Band bottom of a rectangular array of quantum dots with plane group p2gg

A particle in the infinite continuum has H = −∇²/(4π²) + V. The cell is spanned by perpendicular vectors of lengths 1 and 1.5. With centres in fractional coordinates, V = −2.5 in discs of radius 0.09 centred at (0.2, 0.2), (0.3, 0.7), (0.7, 0.3) and (0.8, 0.8); V = −1 in discs of radius 0.13 centred at (0, 0) and (1/2, 1/2); and V = 0 elsewhere. Bound its least energy E₀.

Bounds are rounded outwards (lower ones down, upper ones up), and each term in a sum's upper bound is rounded up. Percentage widths come from the printed numbers.

The discs fill f = 4×π×0.09²/1.5 ≈ 0.0678584 and 2×π×0.13²/1.5 ≈ 0.070791 of the cell. So ⟨V⟩ ≈ −0.240437, its variance is σ² ≈ 0.4371, and −2.5 ≤ E₀ ≤ −0.2404. Wave vectors are listed in the reciprocal basis, so exp(2πi G·r) is periodic for integers G = (h, j), and |G|² = h² + (4/9)j². The ground state is periodic, and every wave but the constant has kinetic energy t = |G|² ≥ 4/9. Temple's bound fails, since 4/9 − 2.5 doesn't exceed ⟨V⟩. Capping all those t at 4/9 lowers H to 4/9 + V minus 4/9 times the projector on the constant. So E is a lower bound if 4/9 + V − E is positive, with harmonic mean at least 4/9. At E = −2.092 that mean is 1/(0.0678584/(4/9 − 0.408) + 0.070791/(4/9 + 1.092) + 0.8613506/(4/9 + 2.092)) ≈ 0.44491.

The Fourier coefficients are V(G) = Σ V f F S, where F = 2J₁(x)/x at x = 2π|G| × radius, and S is the mean of exp(−2πi G·r) over the centres. Let w sum |V(G)|² over a set of equivalent G, so that by Parseval the w total σ². Among the first shells, it vanishes for (0, 1), (1, 0) and (0, 3). Off the constant, H ≥ t − 2.5, so by the Schur complement any E below −37/18 with Σ w/(t − 2.5 − E) ≤ ⟨V⟩ − E is a lower bound. Try E = −2.0556, with F and w calculated from unrounded values:

G | count | t | x | F | S | w | w/(t − 0.4444) ≤
(1, 1) | 4 | 13/9 | 0.68, 0.98 | 0.943, 0.884 | 0.095, 1 | 0.024262 | 0.02427
(0, 2) | 2 | 16/9 | 0.75, 1.09 | 0.931, 0.859 | −0.809, 1 | 0.00896 | 0.00672
(1, 2) | 4 | 25/9 | 0.94, 1.36 | 0.893, 0.786 | −0.559, 0 | 0.02869 | 0.01230
(2, 0) | 2 | 4 | 1.13, 1.63 | 0.848, 0.702 | −0.809, 1 | 0.00892 | 0.00251
(2, 1) | 4 | 40/9 | 1.19, 1.72 | 0.833, 0.672 | −0.559, 0 | 0.02494 | 0.00624

The remaining 0.34133, or 78% of σ², has t ≥ 5 and adds at most 0.07493. The total, 0.12697, is under ⟨V⟩ − E ≥ 1.81516, so E₀ ≥ −2.0556, which beats −2.092.

Now keep all waves below t = Λ, and write [g] for a function's matrix in them. Schur's bound subtracts ([V²] − [V]²)/(Λ − 2.5 − E) from [V]. Capping the kinetic energy at Λ replaces [V] by [1/(Λ + V − E)]⁻¹ − Λ + E, since a positive g is at least [1/g]⁻¹. Either way, E is a lower bound if t plus that matrix has no eigenvalue below E.

waves | Λ | Ritz (upper) | Schur | capped | width/(⟨V⟩ − E₀) | time
1 | 4/9 | −0.24 | −2.28 | −2.10 | 2140% | 9 ms
9 | 16/9 | −0.25 | −1.27 | −1.04 | 909% | 16 ms
27 | 52/9 | −0.28 | −0.43 | −0.40 | 138% | 15 ms
65 | 136/9 | −0.317 | −0.341 | −0.339 | 25% | 22 ms
199 | 388/9 | −0.3267 | −0.3298 | −0.3297 | 3.5% | 0.1 s
599 | 128 | −0.32736 | −0.32794 | −0.32793 | 0.66% | 1.3 s

So −0.32793 ≤ E₀ ≤ −0.32736. The table's percentages take ⟨V⟩ − E₀ as 0.086923. From 65 waves on, the width falls about as Λ^−1.7. The Ritz state has kinetic energy 0.11, and 14% and 9.2% of its weight in the two sets of discs, which fill 6.8% and 7.1%.

Second-order perturbation theory has Σw/t ≈ 0.01680 + 0.00504 + 0.01033 + 0.00223 + 0.00561, plus at most 0.06827. Its energy, in [−0.3488, −0.2804], isn't placed on either side of E₀ by these bounds.

At other strengths:

V scaled by | ⟨V⟩ | capped, one wave | E₀ from 199 waves
−1 | 0.2404 | 0.0485 | [0.1842, 0.1854]
0.25 | −0.0601 | −0.2587 | [−0.06474, −0.06460]
1 | −0.2404 | −2.0920 | [−0.3297, −0.3267]
4 | −0.9617 | −9.5871 | [−3.57, −3.44]